Stark shift of FNO at 8 kV/cm

Treat FNO as a rigid rotor with principal axes a, b and c, ignoring nuclear spin. Its calculated dipole (B3LYP/def2-TZVPPD) is 1.7 D along the a axis and 0.37 D along the b axis. With no angular momentum about the field, a state is a function of the field's direction n = (x, y, z) in the frame (a, b, c). In GHz, with its rounded rotational constants, a coupling of 0.5034 per D·kV/cm and L = −i n×∇ on the unit sphere,

H = 96.3 L_x² + 11.8 L_y² + 10.5 L_z² − 6.85x − 1.49y.

Bound its lowest eigenvalue E, and how well 8 kV/cm orients the dipole. All claims are about this model, not about experiment.

Bounds, including derived ones and any figure marked "at least", are rounded outwards (lower ones down, upper ones up), and the field term's minimum is rounded down. Gaps and percentages come from the printed bounds.

The field term alone gives E ≥ −7.01018. To use the kinetic energy, take Barta's bound E ≥ min Hψ/ψ with ψ = exp(k·n). The linear part of this local energy is (22.3k_x − 6.85)x + (106.8k_y − 1.49)y, when k_z = 0, and the rest is −96.3(n×k)_x² − 11.8(n×k)_y² − 10.5(n×k)_z². Cancelling the linear part, with k ≈ (0.307, 0.014, 0), proves E ≥ −1.133. The better choice k = (0.28, 0.014, 0) has

Hψ/ψ ≈ −0.606x + 0.0052y − 0.0021x² + 0.0823xy − 0.8232y² − 0.944z².

Add 0.944(x² + y² + z² − 1), which is zero, and complete the squares:

0.9419(x + 0.0437y − 0.3217)² + 0.119(y + 0.1331)² + 5.2×10⁻⁶ z² − 1.0436.

Done in exact fractions, this gives E ≥ −1.044.

From above, k = (0.3, 0.014, 0) has |⟨n⟩| = coth 2|k| − 1/(2|k|) = 0.195562, with |k| = 0.300326, and energy (0.195562/0.300326)(11.15·0.3² + 53.4·0.014² − 6.85·0.3 − 1.49·0.014). Hence E ≤ −0.6914.

For a convergent ladder, keep the spherical harmonics up to J, and within the rest replace the field term by its minimum, about −7.01018. That lowers H and leaves only shell J + 1 coupled; higher shells lie above 10.5(J + 2)(J + 3) − 7.01018. At J = 0 the coupled levels solve E = −6.85²/[3(15.290 − E)] − 1.49²/[3(99.790 − E)], the rest of shell 1 lies at 101.090, and the bound is the least of all these.

J | lower | Ritz (upper) | gap/|E| | time
0 | −0.97 | 0 | 140% | 6 ms
1 | −0.6934 | −0.6872 | 0.89% | 4 ms
2 | −0.6927396 | −0.6927318 | 0.0011% | 5 ms
3 | −0.69273916 | −0.69273915 | 1.4×10⁻⁶% | 5 ms

So the exponentials miss E by 51% from below and 0.19% from above, and the ladder passes them at J = 0 and J = 2. Second-order perturbation theory, −(6.85²/22.3 + 1.49²/106.8)/3 = −0.7083, is too low by at least 0.015. Harmonic libration about the field, with quanta 12.13 and 14.80, gives half their sum less 7.01018, or 6.4548, too high by at least 7.1. Taken alone, the dipole along a gives [−0.68599, −0.68598] and the dipole along b gives [−0.0069290, −0.0069289]; their sum is too low by at least 0.00016.

E is concave in the field, and its slope against the relative field is −√(6.85² + 1.49²)⟨cos⟩, for the angle between dipole and field. At 7.92 and 8.08 kV/cm it is at least −0.67925 and −0.70636, against at most −0.69273 midway. So (−0.67925 + 0.69273)/0.01 ≤ √(6.85² + 1.49²)⟨cos⟩ ≤ (−0.69273 + 0.70636)/0.01, and for FNO ⟨cos⟩ lies in [0.1922, 0.1945]. The last Ritz state has ⟨n⟩ = (0.196, 0.009, 0), uncertified, for a dipole along (0.977, 0.213, 0). The next eigenvalue of this H, 22.3 above E without a field, lies in [22.70128, 22.70129] by the last row's matrices, which is 23.3940 to 23.3941 above it.

Gaps and ratios use the printed bounds unless stated. Intermediate decimals and uncertified values are each rounded from full precision, but the libration estimate uses the printed ones. The comparisons with E use the table's best bounds, which are tighter than the worked exponentials'.